The dipole moment μ_z of triplet MgN⁺ from energy bounds alone

MgN⁺ has a bond of 2.04 Å, with z pointing from Mg to N. Ĥ is the Coulomb Hamiltonian of 6 electrons (12 more are frozen) in 8 orbitals: 5σ² 6σ² 2π² of Hartree–Fock (ROHF) in cc-pVTZ, and the 4 virtual combinations closest to the ANO-RCC-MB space. Its rounded integrals define a finite-basis problem, not the continuum one. Energies are in mEh, with totals counted from E(ROHF) = −253.729 Eh. The spin-averaged Fock levels are 5σ −1121 (88% on N), 6σ −579 (79% on N), 2π −339 (97% on N), 7σ −250 (88% on Mg), 3π −122 (97% on Mg) and 8σ 31 (79% on Mg). Percentages are uncertified weights of orbitals on atoms and, below, of vectors in excitations i → a of the ROHF determinant (only the largest are listed).

ψ is the lowest of 384 ³A₂ states (in C₂v), and A is the dipole moment μ_z, Σqz over all charges q, about the centre of nuclear charge (in D). Operators are projected on these states. Enclose ⟨A⟩ in ψ from the concavity of the lowest energy of Ĥ + λA, using a sharp floor under the second level and these trial states, found anew at each λ in fixed orbitals: Ritz vectors in the Hartree–Fock determinant's Krylov spaces. Bounds are rounded outwards. Widths are taken from the printed bounds; other table entries, intermediate steps and diagnostics use unrounded values.

As exceptions, the worked example's bounds on ⟨A⟩, its δ, each λ* and ratios quoted in the text come from the printed numbers. The Ritz bound U is rounded up, and Temple's L down.

Shell by shell, ROHF gives 23.761 (frozen electrons) − 2×5.668 (5σ) − 2×4.481 (6σ) − 2×5.875 (2π) ≈ −8.29. A's spectrum lies between A₋ = −15 and A₊ = 52.4. With ψ as a trial state, the lowest ³A₂ level of Ĥ + λ(A + 8.3) obeys E₀(λ) ≤ E₀(0) + λ(⟨A⟩ + 8.3). So ⟨A⟩ is enclosed by a Ritz bound U ≥ E₀(0) and Temple's L = E − σ²/(β − E) ≤ E₀(±λ), where E and σ are a trial state's mean energy and spread. β is the second level (at λ = 0, 78% 6σ → 7σ) rounded down, and is proved by an untimed Cholesky factorization after lifting the lowest state. λ is in mEh per D.

Krylov 12 (12 functions) has U = −41.70. At λ = 2, L = −36.817 − 9.9148²/(71 + 36.817) ≈ −37.73, so ⟨A⟩ ≥ −8.3 + (−37.73 + 41.70)/2 ≈ −6.4. At λ = −2, L = −48.772 − 14.369²/(45 + 48.772) ≈ −50.98, so ⟨A⟩ ≤ −8.3 + (−41.70 + 50.98)/2 ≈ −3.6.
λ | E | σ | β | L | ⟨A⟩
−10 | −99.98 | 24.6 | −6 | −106.42 | ≤ −1.8
−5 | −63.86 | 17.9 | 27 | −67.39 | ≤ −3.1
−2 | −48.77 | 14.4 | 45 | −50.98 | ≤ −3.6
−1 | −44.95 | 13.2 | 51 | −46.77 | ≤ −3.2
−0.5 | −43.26 | 12.6 | 54 | −44.90 | ≤ −1.9
0 | −41.70 | 12.1 | 58 | −43.17 | –
0.5 | −40.29 | 11.5 | 61 | −41.60 | ≥ −8.1
1 | −39.01 | 11.0 | 64 | −40.18 | ≥ −6.8
2 | −36.82 | 9.91 | 71 | −37.73 | ≥ −6.4
5 | −32.85 | 7.08 | 92 | −33.26 | ≥ −6.7
10 | −32.59 | 3.28 | 126 | −32.66 | ≥ −7.4

Summed over excited states, the uncertified curvature −E₀″(0) is χ = 2×4.39²/100 (78% 6σ → 7σ) + 2×3.19²/167 (83% 6σ → 7σ) + 2×2.13²/267 (59% 2π → 3π) + … ≈ 0.558. If the uncertainty δ = U − L(0) = 1.47 and χ stayed constant, ±λ would give a width of 2δ/λ + χλ, which is least, 2.6, at λ* = √(2.94/0.558) ≈ 2.3. Of the actual 2.8, rounding aside, about 52% comes from the errors of L, 42% from curvature and the rest from the error of U. Upper bounds E cannot replace L: doing so at λ = ±0.05 would claim [−5.349, −5.322], and miss the true −5.298.

For each trial space, trying round λ in a range set by λ*, the excitation gap and A's spread, and with the width in units of 2.99, the distance from ROHF's −8.29 to the uncertified true −5.30:
trial | dimension | ms each | δ | λ* | best λ tried | lower | upper | width
ROHF | 1 | <0.1 | 420 | 39 | 20, −5 | A₋ | A₊ | 23
Krylov 2 | 2 | 0.2 | 110 | 20 | 20, −5 | −12 | 34 | 15
Krylov 4 | 4 | 0.3 | 43 | 12 | 10, −5 | −10 | 18 | 9.4
Krylov 6 | 6 | 0.4 | 36 | 11 | 10, −20 | −9 | 10 | 6.4
Krylov 8 | 8 | 0.5 | 16 | 7.6 | 10, −20 | −7.8 | 1.9 | 3.2
Krylov 12 | 12 | 0.7 | 1.5 | 2.3 | ±2 | −6.4 | −3.6 | 0.94
Krylov 16 | 16 | 1 | 0.098 | 0.59 | ±0.5 | −5.61 | −4.92 | 0.23
Krylov 24 | 24 | 2 | 0.00030 | 0.033 | ±0.05 | −5.318 | −5.277 | 0.014

From Krylov 12 to Krylov 24, δ shrinks 5000-fold and the width 68-fold. The ROHF value, −8.2892, is first excluded by Krylov 8, and Krylov 24 proves that correlation in this space raises ⟨A⟩ by 2.971 to 3.013 D. ⟨A⟩ is negative, as Krylov 12 is the first to prove. Of the uncertified shift, 2.99, changes of occupation (chiefly 5σ −0.010, 6σ −0.213, 7σ +0.184, 3π +0.012 and 8σ +0.036) supply 2.29. The other 0.70 is off-diagonal, A_pq times the density matrix, with its largest terms from 6σ–7σ (2×3.59×0.191 ≈ 1.4) and 7σ–8σ (2×3.68×(−0.0617) ≈ −0.45).

Varying Mg–N, with new orbitals but λ kept near its best value above, Krylov 24 gives:
Mg–N | ROHF value | β − U | δ | λ | lower | upper
1.80 Å | −8.06 | 105 | 5.8×10⁻⁵ | ±0.02 | −5.987 | −5.971
2.04 Å | −8.29 | 100 | 0.00030 | ±0.05 | −5.318 | −5.277
2.40 Å | −8.07 | 99 | 0.0012 | ±0.05 | −4.381 | −4.307
2.80 Å | −7.38 | 100 | 0.0013 | ±0.1 | −4.407 | −4.333
3.30 Å | −6.29 | 102 | 0.0017 | ±0.1 | −5.253 | −5.174

So ⟨A⟩ rises at each step up to 2.40 Å.